Weighted clusters for the spin-1/2 XXZ model in a field on a five-coordinated tetragonal net, J = (1, 1, 0.4), Δ = 3, h = 1.2

Spins 1/2 sit on an infinite five-coordinated tetragonal net. Its 3D cell has four sites (A1 to A4), and A4(1,0,0) is A4 shifted by (1,0,0) cells. Each cell's ten bonds form three symmetry classes:
class 1, J₁ = 1: A1–A2, A1–A3, A2–A4, A3–A4 (making squares)
class 2, J₂ = 1: A1–A4(1,0,0), A1–A4(0,0,−1), A2–A3(0,−1,0), A2–A3(−1,−1,−1) (making chains)
class 3, J₃ = 0.4: A1–A4(1,1,0), A2–A3(0,−1,−1) (making dimers)
H = Σ J (SˣᵢSˣⱼ + SʸᵢSʸⱼ + Δ SᶻᵢSᶻⱼ) − h Σ Sᶻᵢ counts each bond once, with Δ = 3, h = 1.2 and ħ = 1. Bound the ground-state energy per site, e.

Bounds are rounded outwards (lower ones down, upper ones up). Unless stated otherwise, gaps and percentages come from the printed numbers.

Let t₁, t₂, t₃ be the means of ⟨SˣSˣ + SʸSʸ⟩ over each class, z₁, z₂, z₃ those of ⟨SᶻSᶻ⟩ over each class and m that of ⟨Sᶻ⟩ over the sites. Then e = t₁ + t₂ + 0.2 t₃ + 3z₁ + 3z₂ + 0.6 z₃ − 1.2 m. Let each bond take the field (3/11)|J| from each end. One bond splits by its total Sᶻ, with levels −1.25, −0.25, 21/44, 45/44 in classes 1 and 2; −0.5, −0.1, 21/110, 9/22 in class 3. Term by term, e ≥ −2 × 1.25 − (1/2) × 0.5 = −2.7500.

Any state bounds e from above. These repeat a unit along the given cell vectors, perhaps with commuting or disjoint gates on top, so that interval arithmetic can evaluate them on the infinite lattice.
optimized unit | repeated by | e ≤
eight unentangled spins | (1,1,0) (1,0,1) (0,1,1) | −1.35 + 10⁻⁶
eight spins with 20 commuting gates exp(−iθSᶻSᶻ), one a bond, in local axes | (1,1,0) (1,0,1) (0,1,1) | −1.4120
one 16-site cluster | (2,0,2) (1,1,0) (0,1,1) | −1.3918
one 16-site cluster joined by one 4-site and four 3-site gates | (2,0,2) (1,1,0) (0,1,1) | −1.4133

For Anderson's cluster bound, spread one cell's total couplings, 4 for t₁, 4 for t₂, 0.8 for t₃, 12 for z₁, 12 for z₂, 2.4 for z₃ and −4.8 for m, over the matching terms in a cluster, to make an operator W. Averaged over its symmetry copies, ⟨W⟩ = 4e in the ground state, so e ≥ λ/4 for its lowest eigenvalue λ. The weights can be tuned, and other terms added with weights that cancel over equivalent places, since neither changes that average. These are five of 38 clusters tried with tuned weights, each the best trade-off of bound and simplicity in its size range, except IV, picked as a weaker contrast:
I, a pentagon with two of its 15 neighbours: A1, A2, A3(0,−1,0), A1(0,−1,0), A4(1,0,0), A3(0,−1,−1), A2(1,0,0)
II, a class-1 bond with five of its eight neighbours and two further sites: A1, A2, A3, A4, A3(0,−1,−1), A4(1,0,0), A4(0,0,−1), A2(1,0,0), A2(0,0,−1)
III, A1 with its five neighbours and six further sites: A1, A3, A2, A4(1,1,0), A4, A4(1,0,0), A4(0,0,−1), A2(1,1,0), A3(1,0,0), A3(0,0,−1), A2(0,1,0), A2(1,1,1)
IV, a class-3 bond with its eight neighbours and two further sites: A1, A4(1,1,0), A3, A2(1,1,0), A2, A3(1,1,0), A4, A1(1,1,0), A1(0,1,0), A4(1,0,0), A4(0,0,−1), A1(1,1,1)
V, A1 with its five neighbours and eight further sites: A1, A3, A2, A4(1,1,0), A4, A4(1,0,0), A4(0,0,−1), A2(1,1,0), A3(1,0,0), A3(0,0,−1), A2(0,1,0), A2(1,1,1), A2(1,0,0), A2(0,0,−1)

The table has certified lower bounds on e, with the number of free weights in brackets. The gap is from a row's best bound to the best trial state's energy, relative to that energy's magnitude, 1.4133.
cluster | sites | bonds by class | equal weights | tuned weights | added pair terms | added three-site terms | gap | seconds
I | 7 | 3+3+2 | −1.7075 | −1.5855 (16) | −1.5773 (32) | −1.5703 (116) | 11% | 2
II | 9 | 6+4+1 | −1.6018 | −1.4645 (16) | −1.4352 (24) | −1.4276 (51) | 1.0% | 3
III | 12 | 7+6+3 | −1.5802 | −1.4373 (24) | −1.4217 (52) | not run | 0.59% | 15
IV | 12 | 8+4+1 | −1.7647 | −1.7312 (10) | −1.4575 (16) | −1.4539 (32) | 2.9% | 7
V | 14 | 9+6+3 | −1.6454 | −1.4295 (27) | −1.4217 (71)* | not run | 0.59% | 68
A * marks a search that stopped early. On III, tuned weights close 86% of the gap from −1.5802 and added pair terms 9.3%. The 9 sites of II beat the 12 of IV by 0.0263.

Number the sites of IV from 1 to 12. Each row's terms share its weight evenly.
for | terms | equal weight | mean in a ground state of that W | tuned weight
t₁ | 1–3, 2–4 | 1 | −0.044 | 1.6
t₁ | 1–5, 2–6 | 1 | −0.044 | 1.6
t₁ | 3–7, 4–8 | 1 | −0.157 | 0.4
t₁ | 5–7, 6–8 | 1 | −0.157 | 0.4
t₂ | 1–10, 1–11, 2–9, 2–12 | 4 | −0.116 | 4
t₃ | 1–2 | 0.8 | −0.041 | 0.8
z₁ | 1–3, 2–4 | 3 | −0.222 | 6.1
z₁ | 1–5, 2–6 | 3 | −0.222 | 5.9
z₁ | 3–7, 4–8 | 3 | −0.236 | 0
z₁ | 5–7, 6–8 | 3 | −0.236 | 0
z₂ | 1–10, 1–11, 2–9, 2–12 | 12 | −0.240 | 12
z₃ | 1–2 | 2.4 | −0.220 | 2.4
m | 1, 2 | −0.8 | 0.000 | −1.4
m | 3, 4 | −0.8 | 0.000 | −0.3
m | 5, 6 | −0.8 | 0.000 | −0.3
m | 7, 8 | −0.8 | 0.000 | 0
m | 9, 10, 11, 12 | −1.6 | 0.000 | −2.8
Equal weights let t₁ be −0.157 on 5–7 but −0.044 on the equivalent 1–3. Tuning gives these two terms the weights 0.20 and 0.80, and both means become −0.070 in a mixture of the tuned W's lowest states. For total Sᶻ = −2, −1, 0, 1, 2, W's lowest levels are −5.4497, −6.9090, −6.9252, −6.9122, −6.9230, and no other sector goes below the least of them. With these rounded weights, interval Cholesky factorization proves W ≥ −6.9253, so e ≥ −1.7314. The table's −1.7312 comes from a separate certificate, with the weights tuned to seven decimals.

That optimum still tells apart operators that the lattice makes equivalent. Added terms equalize the sets (a), (b) and (c) in turn, each the best of up to four tried, using three of the six further free weights.
set | added terms | mean just before its turn | weight
(a) | Sᶻ₄Sᶻ₁₀, Sᶻ₄Sᶻ₁₁, Sᶻ₃Sᶻ₉, Sᶻ₃Sᶻ₁₂ | −0.240 | −3.58
(a) | Sᶻ₃Sᶻ₁₀, Sᶻ₃Sᶻ₁₁, Sᶻ₄Sᶻ₉, Sᶻ₄Sᶻ₁₂ | 0.241 | 3.58
(b) | Sᶻ₁Sᶻ₇, Sᶻ₂Sᶻ₈ | 0.190 | −2.59
(b) | Sᶻ₄Sᶻ₆, Sᶻ₃Sᶻ₅ | 0.226 | 2.59
(c) | SˣSˣ + SʸSʸ on 3–9, 3–12, 4–10, 4–11 | −0.003 | −1.941
(c) | SˣSˣ + SʸSʸ on 3–10, 3–11, 4–9, 4–12 | 0.020 | 1.941
The 17 earlier weights are now 1.461, 1.686, 0.502, 0.351, 4, 0.8, 9.744, 4.634, −0.714, −1.664, 12, 2.4, −2.494, −0.395, −0.138, 0.008, −1.781. With this rounding, W ≥ −5.8322, so e ≥ −1.4581, a gain of 0.2733. With unrounded weights, the three steps bring 92%, 6% and 2% of the gain. The table's −1.4575 comes from a separate certificate, with all 16 free weights tuned to seven decimals.

The best lower bound is the table's entry for III with added pair terms, whose certificate isn't printed. So −1.4217 ≤ e ≤ −1.4133, which is 0.0633 to 0.0717 below the unentangled state's −1.35. Diagonalizing 16 sites with periods (1,1,2) (1,1,0) (1,−1,0) gives an uncertified −1.4138.
uncertified mean | optimum of cluster III | best trial state | difference × coefficient in e
t₁ | −0.0723 | −0.0630 | 0.0093
t₂ | −0.0757 | −0.0621 | 0.0136
t₃ | −0.0049 | 0.0000 | 0.0010
z₁ | −0.2329 | −0.2382 | −0.0159
z₂ | −0.2336 | −0.2380 | −0.0132
z₃ | 0.2264 | 0.2341 | 0.0046
m | 0.0073 | 0.0000 | 0.0088
The last column adds up to 0.0082, which differs from cluster III's gap of 0.0084 owing to rounding.

Retuning cluster III, without added terms, at other values of h gives these bounds, beside some of its uncertified means:
h | e ≥ | m
0.45 | −1.4334 | 0.003
0.7 | −1.4343 | 0.004
0.95 | −1.4356 | 0.01
1.45 | −1.4394 | 0.01
1.7 | −1.4420 | 0.01
2.2 | −1.4489 | 0.02
Used as a trial state at another h, the original ground state has energy e + (−m)(h − 1.2), which can't be below that row's bound. Since e ≤ −1.4133, h = 2.2 gives m ≤ (−1.4489 + 1.4133)/(−1) ≤ 0.036 and h = 0.45 gives m ≥ (−1.4334 + 1.4133)/0.75 ≥ −0.027.